Binary alloy on the hcp lattice, with V₁, V₁′, V₄ and W

The infinite hcp lattice consists of the integer points (x, y, z) with x − y ≡ 0 mod 3 for even z and x − y ≡ 1 mod 3 for odd z, with metric R² = x² + xy + y² + 2z². Each site has an occupation n = 0 or 1, and H = Σ V nᵢnⱼ + Σ W nᵢnⱼnₖ, counting each pair once, with couplings labelled by symmetry class. A solute atom has n = 1, and a host atom n = 0. W acts on every image of the equilateral triangle (0,0,0), (1,1,0), (1,0,1) (6 per site).

class | R² | example | pairs per site
1 | 3 | (0,0,0) to (1,1,0), Δz = 0 | 3
1′ | 3 | (0,0,0) to (1,0,1), Δz = ±1 | 3
4 | 9 | (0,0,0) to (2,1,1), Δz = ±1 | 6

Bound the least energy per site E₀ at each concentration θ from 0 to 1, for (V₁, V₁′, V₄, W) = (8, 7, −6, 1), (3, 3, −1, 1) and (6, 6, −2, −1).

With spatial averages θ = ⟨n⟩, P = ⟨nᵢnⱼ⟩ and T = ⟨nᵢnⱼnₖ⟩, the energy per site is E = 3V₁P₁ + 3V₁′P₁′ + 6V₄P₄ + 6WT. An inequality that holds in every state of a small cluster can be averaged over all the cluster's symmetry images. That makes it a linear constraint on these moments in any configuration, periodic or not. Below, a, b, c, … are the values on a cluster's sites, in order, and brackets give the classes of their pairs. Coexisting domains of two structures attain the chord between their points (θ, E). Kanamori's method proves a chord to be E₀ by writing E minus the chord as a sum of nonnegative terms.

For (8, 7, −6, 1), E = 24P₁ + 21P₁′ − 36P₄ + 6T. A search of periodic cells suggests these structures, with moments (θ, P₁, P₁′, P₄, T):
I: the pure host; (0, 0, 0, 0, 0); E = 0
II: solute atoms only where 4x − y ≡ 0, 7 mod 18 (12-site cell, space group P2₁/m); (1/6, 0, 0, 1/12, 0); E = −3
III: solute atoms only where x − y ≡ 0, 4 mod 9 (6-site cell, space group Cmcm); (1/3, 1/9, 0, 2/9, 0); E = −16/3
IV: solute atoms only where 2x − 4y + 7z ≡ 0, 1, 3, 7, 8, 10, 13 mod 14 (14-site cell, space group P-6); (1/2, 3/14, 1/7, 5/14, 0); E = −33/7
V: host atoms only where x − y ≡ 0, 4 mod 9 (6-site cell, space group Cmcm); (2/3, 4/9, 1/3, 5/9, 1/9); E = −5/3
VI: host atoms only where 4x − y ≡ 0, 7 mod 18 (12-site cell, space group P2₁/m); (5/6, 2/3, 2/3, 3/4, 1/2); E = 6
VII: the pure solute; (1, 1, 1, 1, 1); E = 15

On the triangle a (0,0,0), b (−1,2,0), c (2,1,1) [ab in class 1; ac, bc in 4], the integer N = a+b−c has ⟨N⟩ = θ and ⟨N²⟩ = 3θ + 2P₁ − 4P₄, so N(N−1) ≥ 0 gives L₁ = θ + P₁ − 2P₄ ≥ 0.
Chord I–II is exact, as E + 18θ = 18L₁ + 6P₁ + 21P₁′ + 6T ≥ 0.
On the 8-site cluster a (0,0,0), b (1,1,0), c (−1,2,0), d (0,3,0), e (1,0,1), f (−1,1,1), g (2,1,1), k (0,2,1), add these lines, whose means follow the arrows:
  6(d + g) − 2(a + b + c + e + f + k) → 0
  8(ac + ef) + 3(cd + eg) + 2(ab + bc + ek + fk) → 30P₁
  8af + 5(ae + cf) + 2(be + bk + ck) → 24P₁′
  −6(ag + cg + de + df) → −24P₄
  2(ak + bf + ce) − 6dg → 0, in a further class 2, with R² = 6
  −2(abe + bck + bek + cfk) − 8(acf + aef) → −24T
Over 2⁸ states the least sum is −2, so L₂ = 1 + 15P₁ + 12P₁′ − 12P₄ − 12T ≥ 0.
Chord II–III is exact, as E − (−14θ − 2/3) = 14L₁ + (2/3)L₂ + 13P₁′ + 14T ≥ 0.
On the sites of L₂, add:
  2d + g − 2c − 3e − 4(a + b + f + k) → −18θ
  3(cd + eg) + 2(ab + ac + ef + fk) + ek − gk − 2bd → 12P₁
  4be + 3ck + 2(ae + af + bg + bk + cf) + dk → 18P₁′
  −3(cg + de) → −6P₄
  2(ak + bf) − ce − 3dg → 0, in class 2
Over 2⁸ states the least sum is −6, so L₃ = 1 − 3θ + 2P₁ + 3P₁′ − P₄ ≥ 0.
On the sites of L₂, add:
  4(d + g) − 4(b + c + e + k) − 6(a + f) → −20θ
  4(ac + ef) + 2(ab + cd + eg + fk) − 2(bd + gk) → 12P₁
  4(ae + af + be + cf + ck) + 2(bg + bk + dk) → 26P₁′
  −2(ag + df) − 4(cg + de) → −12P₄
  2(ak + bf) − 4dg → 0, in class 2
  −(bck + bek) − 2(abe + acf + aef + cfk) → −10T
Over 2⁸ states the least sum is −8, so L₄ = 4 − 10θ + 6P₁ + 13P₁′ − 6P₄ − 5T ≥ 0.
Chord III–IV is exact, as E − ((26/7)θ − 46/7) = (94/7)L₁ + (10/7)L₃ + (9/7)L₄ + (87/7)T ≥ 0.
On (0,0,0), (1,1,0), (1,0,1) [ab in 1; ac, bc in 1′; abc in T], L₅ = ⟨(1−a)(1−b)(1−c)⟩ = 1 − 3θ + P₁ + 2P₁′ − T ≥ 0.
On the sites of L₂, add:
  2(d + g) − 8(c + e) − 12(a + b + f + k) → −60θ
  6(cd + eg) + 4(ab + ac + ef + fk) − 2(bd + gk) → 24P₁
  6(be + ck) + 4(ae + af + bg + bk + cf + dk) → 36P₁′
  −6(cg + de) → −12P₄
  4(ak + bf) − 2ce − 6dg → 0, in class 2
  bck + bek − (bdk + bgk) → 0
Over 2⁸ states the least sum is −24, so L₆ = 2 − 5θ + 2P₁ + 3P₁′ − P₄ ≥ 0.
On the sites of L₂, add:
  4(d + g) − (c + e) − 2(a + b + f + k) → −2θ
  2(ac + cd + ef + eg) − (bc + ek) − 2(bd + gk) → 2P₁
  2(bg + dk) + be + ck → 6P₁′
  −2(ag + df) − 4(cg + de) → −12P₄
  2(ak + bf) − 4dg → 0, in class 2
  2(abe + acf + aef + cfk) + bck + bek → 10T
Over 2⁸ states the least sum is −4, so L₇ = 2 − θ + P₁ + 3P₁′ − 6P₄ + 5T ≥ 0.
Chord IV–V is exact, as E − ((128/7)θ − 97/7) = (80/7)L₁ + (3/7)L₅ + (38/7)L₆ + (9/7)L₇ ≥ 0.
On the sites of L₅, ⟨a(1−b)(1−c) + b(1−a)(1−c)⟩ = 2θ − 2P₁ − 2P₁′ + 2T, so L₈ = θ − P₁ − P₁′ + T ≥ 0.
On the sites of L₂, add:
  5(d + g) − (b + c + e + k) → 6θ
  ab + cd + eg → 3P₁
  −(be + bg + bk + ck) − 2(ae + cf) − 4af → −12P₁′
  −3(ag + cg + de + df) → −12P₄
  ak + bf + ce − 3dg → 0, in class 2
  4(acf + aef) + bck + beg + bek + cfk → 12T
Over 2⁸ states the least sum is −4, so L₉ = 4 + 6θ + 3P₁ − 12P₁′ − 12P₄ + 12T ≥ 0.
Chord V–VI is exact, as E − (46θ − 97/3) = 10L₁ + 27L₅ + 17L₈ + (4/3)L₉ ≥ 0.
On (0,0,0), (1,1,0) [in class 1], L₁₀ = ⟨(1−a)(1−b)⟩ = 1 − 2θ + P₁ ≥ 0.
Chord VI–VII is exact, as E − (54θ − 39) = 18L₁ + 27L₅ + 33L₈ + 12L₁₀ ≥ 0.

The formation energies E − 15θ are −11/2 (II), −31/3 (III), −171/14 (IV), −35/3 (V) and −13/2 (VI). A linear program at fixed θ also bounds E₀, starting from the range that the one-site moment leaves each term alone (Fréchet's inequalities). The table gives its bound at the θ of II, III, IV, V and VI as larger clusters are admitted, and the worst gap there, relative to the 54/7 by which IV beats a random arrangement with the same θ, which has E = 3.

θ | 1/6 | 1/3 | 1/2 | 2/3 | 5/6 | gap
each term alone (Fréchet) | −6 | −12 | −18 | −9 | 3 | 172%
plus L on ≤ 3 sites | −3 | −6 | −6 | −3 | 6 | 17%
plus L on ≤ 8 sites | −3 | −16/3 | −33/7 | −5/3 | 6 | 0

For (3, 3, −1, 1), E = 9P₁ + 9P₁′ − 6P₄ + 6T. The candidates are:
I: θ = 0, E = 0
II: θ = 1/6, E = −1/2
VIII: solute atoms only where y + 2z ≡ 0 mod 4 (8-site cell, space group Pmmn); (1/4, 0, 0, 1/12, 0); E = −1/2
III: θ = 1/3, E = −1/3
IX: solute atoms only where y + 2z ≡ 0, 1 mod 4 (8-site cell, space group Pnma); (1/2, 1/6, 1/6, 1/3, 0); E = 1
V: θ = 2/3, E = 13/3
X: host atoms only where y + 2z ≡ 0 mod 4 (8-site cell, space group Pmmn); (3/4, 1/2, 1/2, 7/12, 1/4); E = 7
VI: θ = 5/6, E = 21/2
VII: θ = 1, E = 18

Chord I–II is exact, as E + 3θ = 3L₁ + 6P₁ + 9P₁′ + 6T ≥ 0.
Chord II–VIII is exact, as E + 1/2 = (1/2)L₂ + (3/2)P₁ + 3P₁′ + 12T ≥ 0.
On the regular tetrahedron a (2,−1,0), b (0,0,0), c (1,1,0), d (1,0,1) [ab, ac, bc in 1; ad, bd, cd in 1′], N = a+b+c+d has ⟨N⟩ = 4θ and ⟨N²⟩ = 4θ + 6P₁ + 6P₁′, so (N−1)(N−2) ≥ 0 gives L₁₁ = 1 − 4θ + 3P₁ + 3P₁′ ≥ 0.
Chord VIII–III is exact, as E − (2θ − 1) = (1/2)L₂ + (1/2)L₁₁ + (3/2)P₁′ + 12T ≥ 0.
Chord III–IX is exact, as E − (8θ − 3) = 2L₁ + 2L₃ + L₁₁ + 6T ≥ 0.
On the sites of L₁₁, N = a+b+c+d has ⟨N⟩ = 4θ and ⟨N²⟩ = 4θ + 6P₁ + 6P₁′, so (N−2)(N−3) ≥ 0 gives L₁₂ = 3 − 8θ + 3P₁ + 3P₁′ ≥ 0.
On a (2,−1,0), b (0,0,0), c (1,1,0), d (−1,2,0), e (0,3,0), f (1,0,1), g (−1,1,1), k (2,1,1), l (0,2,1), add:
  6k − 3(f + l) − 6(b + c + d + g) → −24θ
  4bd + 3(ab + de) + bc + cd + fg + gl − 2fl → 12P₁
  3(af + el) + bf + bg + cf + cl + dg + dl → 12P₁′
  −3(al + bk + dk + ef) → −12P₄
  4cg + bl + df − 3(ak + ek) → 0, in class 2
  3(bcf + bfg + cdl + dgl) → 12T
Over 2⁹ states the least sum is −12, so L₁₃ = 1 − 2θ + P₁ + P₁′ − P₄ + T ≥ 0.
Chord IX–V is exact, as E − (20θ − 9) = L₁₂ + 6L₁₃ ≥ 0.
Chord V–X is exact, as E − (32θ − 17) = (15/2)L₅ + (15/2)L₈ + (1/2)L₉ + (5/2)L₁₂ ≥ 0.
Chord X–VI is exact, as E − (42θ − 49/2) = 15L₅ + 15L₈ + (1/2)L₉ + (15/2)L₁₀ ≥ 0.
Chord VI–VII is exact, as E − (45θ − 27) = 3L₁ + 15L₅ + 21L₈ + 12L₁₀ ≥ 0.
The formation energies E − 18θ are −7/2 (II), −5 (VIII), −19/3 (III), −8 (IX), −23/3 (V), −13/2 (X) and −9/2 (VI). At θ = 2/3 the linear program's bound, with Fréchet's inequalities always kept, drops from 13/3 to 4 without L₁₂. No other single L matters there.

For (6, 6, −2, −1), E = 18P₁ + 18P₁′ − 12P₄ − 6T. The candidates are:
I: θ = 0, E = 0
II: θ = 1/6, E = −1
VIII: θ = 1/4, E = −1
III: θ = 1/3, E = −2/3
IX: θ = 1/2, E = 2
V: θ = 2/3, E = 20/3
VI: θ = 5/6, E = 12
VII: θ = 1, E = 18

On (0,0,0), (1,1,0), (1,0,1) [ac, bc in class 1′; abc in T], ⟨ac(1−b) + bc(1−a)⟩ = 2P₁′ − 2T, so L₁₄ = P₁′ − T ≥ 0.
Chord I–II is exact, as E + 6θ = 6L₁ + 6L₁₄ + 12P₁ + 12P₁′ ≥ 0.
Chord II–VIII is exact, as E + 1 = L₂ + 3P₁ + 6P₁′ + 6T ≥ 0.
Chord VIII–III is exact, as E − (4θ − 2) = L₂ + L₁₁ + 3P₁′ + 6T ≥ 0.
On the regular tetrahedron a (2,−1,0), b (0,0,0), c (1,1,0), d (1,0,1) [ab, ac, bc in 1; ad, bd, cd in 1′; abd, acd, bcd in T], L₁₅ = ⟨abc(1−d) + (1−a)(1−b)(1−c)(1−d)⟩ = 1 − 4θ + 3P₁ + 3P₁′ − 3T ≥ 0.
Chord III–IX is exact, as E − (16θ − 6) = 4L₁ + 4L₃ + 2L₁₅ ≥ 0.
Chord IX–V is exact, as E − (28θ − 12) = 6L₁ + 6L₅ + 2L₁₂ ≥ 0.
On a cluster of 13 sites, optimized weights (not listed), checked on all 2¹³ states, give L₁₆ = 15θ + 2P₁ − 17P₁′ − 12P₄ + 13T ≥ 0.
Chord V–VI is exact, as E − (32θ − 44/3) = 2L₁ + (44/3)L₅ + (2/3)L₁₆ ≥ 0.
Chord VI–VII is exact, as E − (36θ − 18) = 6L₁ + 12L₅ + 6L₈ + 6L₁₀ ≥ 0.
The formation energies E − 18θ are −4 (II), −11/2 (VIII), −20/3 (III), −7 (IX), −16/3 (V) and −3 (VI). At θ = 1/2 the linear program's bound drops from 2 to 211/136 without L₁. No other single L matters there.

The searches whose results were kept took 3 s.